Classical Heisenberg spins on the simple cubic lattice, with J₁, J₂, J₄, J₅ and J₆

The infinite simple cubic lattice consists of the integer points (x, y, z), with metric R² = x² + y² + z². Each site has a classical unit vector S in three dimensions, and H = Σ J Sᵢ·Sⱼ, counting each pair once, with couplings labelled by symmetry class.

class | R² | example | pairs per site
1 | 1 | (0,0,0) to (1,0,0) | 3
2 | 2 | (0,0,0) to (1,1,0) | 6
4 | 4 | (0,0,0) to (2,0,0) | 3
5 | 5 | (0,0,0) to (2,1,0) | 12
6 | 6 | (0,0,0) to (2,1,1) | 12

Bound the ground-state energy per site, E₀, for (J₁, J₂, J₄, J₅, J₆) = (3, −2, 1, −1, 1), (6, 4, 2, −6, −1), (−20, −17, 13, 6, 17) and (−20, −3, 4, 4, 4).

Decimal bounds are rounded outwards (lower ones down, upper ones up). The field that saturates the spins is rounded up, and gaps come from the printed bounds.

The Luttinger–Tisza method relaxes |S| = 1 on every site to ⟨|S|²⟩ = 1 on average. The energy is then a quadratic form in Fourier modes, so E₀ ≥ min λ(k), where λ is Λ = ½ Σ J e^(ik·r), summed over the separations r. Here k·r = ux + vy + wz.
Λ = J₁(cos u + cos v + cos w) + 2J₂(cos u cos v + cos u cos w + cos v cos w) + J₄(cos 2u + cos 2v + cos 2w) + 2J₅(cos 2u cos v + cos 2u cos w + cos u cos 2v + cos u cos 2w + cos 2v cos w + cos v cos 2w) + 4J₆(cos 2u cos v cos w + cos u cos 2v cos w + cos u cos v cos 2w)

Symmetric points of the zone give:
k₁ = (0°, 0°, 0°): 3J₁ + 6J₂ + 3J₄ + 12J₅ + 12J₆
k₂ = (180°, 0°, 0°): J₁ − 2J₂ + 3J₄ + 4J₅ − 4J₆
k₃ = (180°, 180°, 0°): 3J₄ − J₁ − 2J₂ − 4J₅ − 4J₆
k₄ = (180°, 180°, 180°): 6J₂ + 3J₄ + 12J₆ − 3J₁ − 12J₅

For (3, −2, 1, −1, 1), in terms of each class's mean C = ⟨Sᵢ·Sⱼ⟩, the energy per site is E = 9C₁ − 12C₂ + 3C₄ − 12C₅ + 12C₆ ≥ −48. A squared sum of the spins a, b, c, … of a cluster is never negative, and averaging it over the cluster's symmetry images constrains these means. Brackets give the classes of its pairs. Elaborate squares can do better than simple ones, but are listed only where they match the best bound from λ.
On the 5-site cluster a (−1,0,0), b (0,0,0), c (1,0,0), d (0,2,0), e (0,0,1) [ab, bc, be in class 1; ae, ce in 2; ac, bd in 4; ad, cd, de in 5], ⟨|a + 2b + c − d + e|²⟩ = 8 + 12C₁ + 4C₂ − 2C₄ − 6C₅, so L₁ = 4 + 6C₁ + 2C₂ − C₄ − 3C₅ ≥ 0.
On the 4-site cluster a (0,−1,0), b (1,0,0), c (2,0,0), d (0,1,0) [bc in 1; ab, bd in 2; ad in 4; ac, cd in 5], ⟨|b + c − a − d|²⟩ = 4 + 2C₁ − 4C₂ + 2C₄ − 4C₅, so L₂ = 2 + C₁ − 2C₂ + C₄ − 2C₅ ≥ 0.
On a (2,0,−1), b (0,−1,0), c (1,0,0), d (0,1,0), e (2,0,1) [ac, bc, cd, ce in 2; ae, bd in 4; ab, ad, be, de in 6], L₃ = ⟨|a + b − c + d + e|²⟩ = 5 − 8C₂ + 4C₄ + 8C₆ ≥ 0.
On the tetrahedron a (0,0,0), b (1,2,0), c (2,0,1), d (0,1,2) [ab, ac, ad in 5; bc, bd, cd in 6], ⟨|b + c + d − a|²⟩ = 4 − 6C₅ + 6C₆, so L₄ = 2 − 3C₅ + 3C₆ ≥ 0.
On a (0,0,0), b (1,0,0), c (0,1,0), d (1,2,0), e (2,0,1) [ab, ac in 1; bc, be, cd in 2; bd in 4; ad, ae in 5; ce, de in 6], ⟨|2a + b + c − d − e|²⟩ = 8 + 8C₁ − 2C₂ − 2C₄ − 8C₅, so L₅ = 4 + 4C₁ − C₂ − C₄ − 4C₅ ≥ 0. So E + 2335/138 = (2/23)L₁ + (11/23)L₂ + (53/46)L₃ + (64/69)L₄ + 2L₅ ≥ 0.
In floating point, λ = 0, 2, 4, 6 at the symmetric points. A numerical search suggests the line k = (q, q, q). Along it, with t = cos q, λ = 24t⁴ − 24t³ − 18t² + 21t − 3, which is least at t = −0.5725. The least found is −13.8406, at k = (124.9°, 124.9°, 124.9°). A grid of N steps along each reciprocal period misses at most B(2π/N)²/8, where B sums bounds on Λ's second derivatives in those phases. With B = 177, the grids N = 8, 64, 8192 (refined only where needed, in interval arithmetic) have the least λ = −13, −13.8262, −13.84056, and so prove E₀ ≥ −26.7, −14.04, −13.8406, in 0.7 s.
Coplanar spins at azimuth k·r on the site at r, with k = (124.9°, 124.9°, 124.9°), all at polar angle 90° (as whenever none is given), have C = (−0.57215, 0.32735, −0.34530, 0.19756, −0.11303) and E ≤ −13.8405. So −13.8406 ≤ E₀ ≤ −13.8405. Relative to the size of the upper bound, the gaps were 247% (bonds), 22% (squares) and 0.00072% (Luttinger–Tisza, all from the grid and rounding). The lower bound used only ⟨|S|²⟩ = 1, so it holds for every mode. The uniform mode has eigenvalue 0, so at magnetization M, E ≥ −13.8406 + 13.8406M², and a field h ≥ 27.69, which adds −hM, saturates the spins.

For (6, 4, 2, −6, −1), E = 18C₁ + 24C₂ + 6C₄ − 72C₅ − 12C₆ ≥ −132.
On the tetrahedron a (−1,−1,0), b (1,0,0), c (0,1,0), d (0,0,2) [bc in 2; ab, ac, bd, cd in 5; ad in 6], ⟨|b + c − a − d|²⟩ = 4 + 2C₂ − 8C₅ + 2C₆, so L₆ = 2 + C₂ − 4C₅ + C₆ ≥ 0.
On a (0,0,0), b (2,0,0), c (0,1,0), d (2,1,0), e (0,0,1), f (2,0,1) [ac, ae, bd, bf in 1; ce, df in 2; ab, cd, ef in 4; ad, af, bc, be in 5; cf, de in 6], ⟨|a − b + c − d + e − f|²⟩ = 6 + 8C₁ + 4C₂ − 6C₄ − 8C₅ − 4C₆, so L₇ = 3 + 4C₁ + 2C₂ − 3C₄ − 4C₅ − 2C₆ ≥ 0.
On a (2,0,−1), b (0,−1,0), c (0,0,0), d (2,0,0), e (0,1,0), f (2,0,1) [ad, bc, ce, df in 1; af, be, cd in 4; ac, bd, cf, de in 5; ab, ae, bf, ef in 6], ⟨|b + c + e − a − d − f|²⟩ = 6 + 8C₁ + 2C₄ − 8C₅ − 8C₆, so L₈ = 3 + 4C₁ + C₄ − 4C₅ − 4C₆ ≥ 0.
On a (0,−1,0), b (−1,0,0), c (1,0,0), d (0,1,0), e (0,0,2) [ab, ac, bd, cd in 2; ad, bc in 4; ae, be, ce, de in 5], ⟨|a + b + c + d − 2e|²⟩ = 8 + 8C₂ + 4C₄ − 16C₅, so L₉ = 2 + 2C₂ + C₄ − 4C₅ ≥ 0.
On a (−1,−1,0), b (0,0,0), c (1,0,0), d (0,1,0) [bc, bd in 1; ab, cd in 2; ac, ad in 5], ⟨|a + b − c − d|²⟩ = 4 − 4C₁ + 4C₂ − 4C₅, so L₁₀ = 1 − C₁ + C₂ − C₅ ≥ 0. So E + 297/7 = (81/14)L₆ + (39/28)L₇ + (15/4)L₈ + (45/7)L₉ + (18/7)L₁₀ ≥ 0.
Here λ = −36, −16, 20, 72 at the symmetric points. The least found is −36, at k₁. With B = 522, the grids N = 8, 64, 8192 each have the least λ = −36, and so prove E₀ ≥ −76.3, −36.63, −36.0001.
Collinear spins with k = (0°, 0°, 0°) have C = (1, 1, 1, 1, 1) and E = −36. So −36.0001 ≤ E₀ ≤ −36. The gaps were 267% (bonds), 18% (squares) and 0.00028% (Luttinger–Tisza, all from the grid and rounding).

For (−20, −17, 13, 6, 17), E = −60C₁ − 102C₂ + 39C₄ + 72C₅ + 204C₆ ≥ −477.
On a (0,−1,−1), b (1,0,0), c (2,0,0), d (1,1,0), e (0,0,1) [bc, bd in 1; be, cd in 2; ab, de in a further class 3, with R² = 3; ae, ce in 5; ac, ad in 6], L₁₁ = ⟨|a − b + c + d + e|²⟩ = 5 − 4C₁ + 4C₅ + 4C₆ ≥ 0.
On the centred triangle a (0,1,−1), b (−1,−1,0), c (0,0,0), d (1,0,1) [ac, bc, cd in 2; ab, ad, bd in 6], ⟨|a + b − c + d|²⟩ = 4 − 6C₂ + 6C₆, so L₁₂ = 2 − 3C₂ + 3C₆ ≥ 0.
On the sites of L₄, ⟨|a + b + c + d|²⟩ = 4 + 6C₅ + 6C₆, so L₁₃ = 2 + 3C₅ + 3C₆ ≥ 0.
On a (0,1,0), b (2,1,0), c (0,0,1), d (2,0,1), e (1,2,2) [ac, bd in 2; ab, cd in 4; ad, ae, bc, be, ce, de in 6], ⟨|a + b + c + d + 2e|²⟩ = 8 + 4C₂ + 4C₄ + 20C₆, so L₁₄ = 2 + C₂ + C₄ + 5C₆ ≥ 0. So E + 323/2 = (17/2)L₃ + 15L₁₁ + 13L₁₂ + 4L₁₃ + 5L₁₄ ≥ 0.
Here λ = 153, 9, 1, 129 at the symmetric points. A numerical search suggests the line k = (q, 0, 0). Along it, with t = cos q, λ = 210t² + 72t − 129, which is least at t = −6/35, where it is −4731/35. The least found is −135.1714, at k = (99.9°, 0°, 0°). With B = 2004, the grids N = 8, 64, 8192 have the least λ = −129, −135.0539, −135.1714, and so prove E₀ ≥ −283.6, −137.5, −135.1716, in 0.3 s.
Coplanar spins with k = (99.9°, 0°, 0°) have C = (0.6093570, 0.2187139, 0.3530397, −0.0376033, −0.4282463) and E ≤ −135.1713. So −135.1716 ≤ E₀ ≤ −135.1713. The gaps were 253% (bonds), 19% (squares) and 0.00022% (Luttinger–Tisza, all from the grid and rounding).

For (−20, −3, 4, 4, 4), E = −60C₁ − 18C₂ + 12C₄ + 48C₅ + 48C₆ ≥ −186.
On the centred square a (0,−1,0), b (−1,0,0), c (0,0,0), d (1,0,0), e (0,1,0) [ac, bc, cd, ce in 1; ab, ad, be, de in 2; ae, bd in 4], ⟨|a + b − 2c + d + e|²⟩ = 8 − 16C₁ + 8C₂ + 4C₄, so L₁₅ = 2 − 4C₁ + 2C₂ + C₄ ≥ 0.
On the sites of L₂, ⟨|a − b + c + d|²⟩ = 4 − 2C₁ − 4C₂ + 2C₄ + 4C₅, so L₁₆ = 2 − C₁ − 2C₂ + C₄ + 2C₅ ≥ 0.
On the sites of L₁, ⟨|a − 2b + c + d + e|²⟩ = 8 − 12C₁ + 4C₂ − 2C₄ + 6C₅, so L₁₇ = 4 − 6C₁ + 2C₂ − C₄ + 3C₅ ≥ 0. So E + 7659/104 = (249/104)L₃ + (375/52)L₁₁ + (3/2)L₁₅ + (57/13)L₁₆ + (45/13)L₁₇ ≥ 0.
Here λ = 30, −2, 6, 54 at the symmetric points. A numerical search suggests the line k = (q, q, q). Along it, with t = cos q, λ = 96t⁴ + 96t³ − 42t² − 108t − 12, which is least at t = 0.5554. The least found is −59.3571, at k = (56.3°, 56.3°, 56.3°). With B = 672, the grids N = 8, 64, 8192 have the least λ = −58, −59.3571, −59.3571, and so prove E₀ ≥ −109.9, −60.17, −59.3572, in 1 s.
Coplanar spins with k = (56.3°, 56.3°, 56.3°) have C = (0.5548444, 0.3078523, −0.3842953, −0.2132241, −0.1183062) and E ≤ −59.3570. So −59.3572 ≤ E₀ ≤ −59.3570. The gaps were 213% (bonds), 24% (squares) and 0.00034% (Luttinger–Tisza, all from the grid and rounding).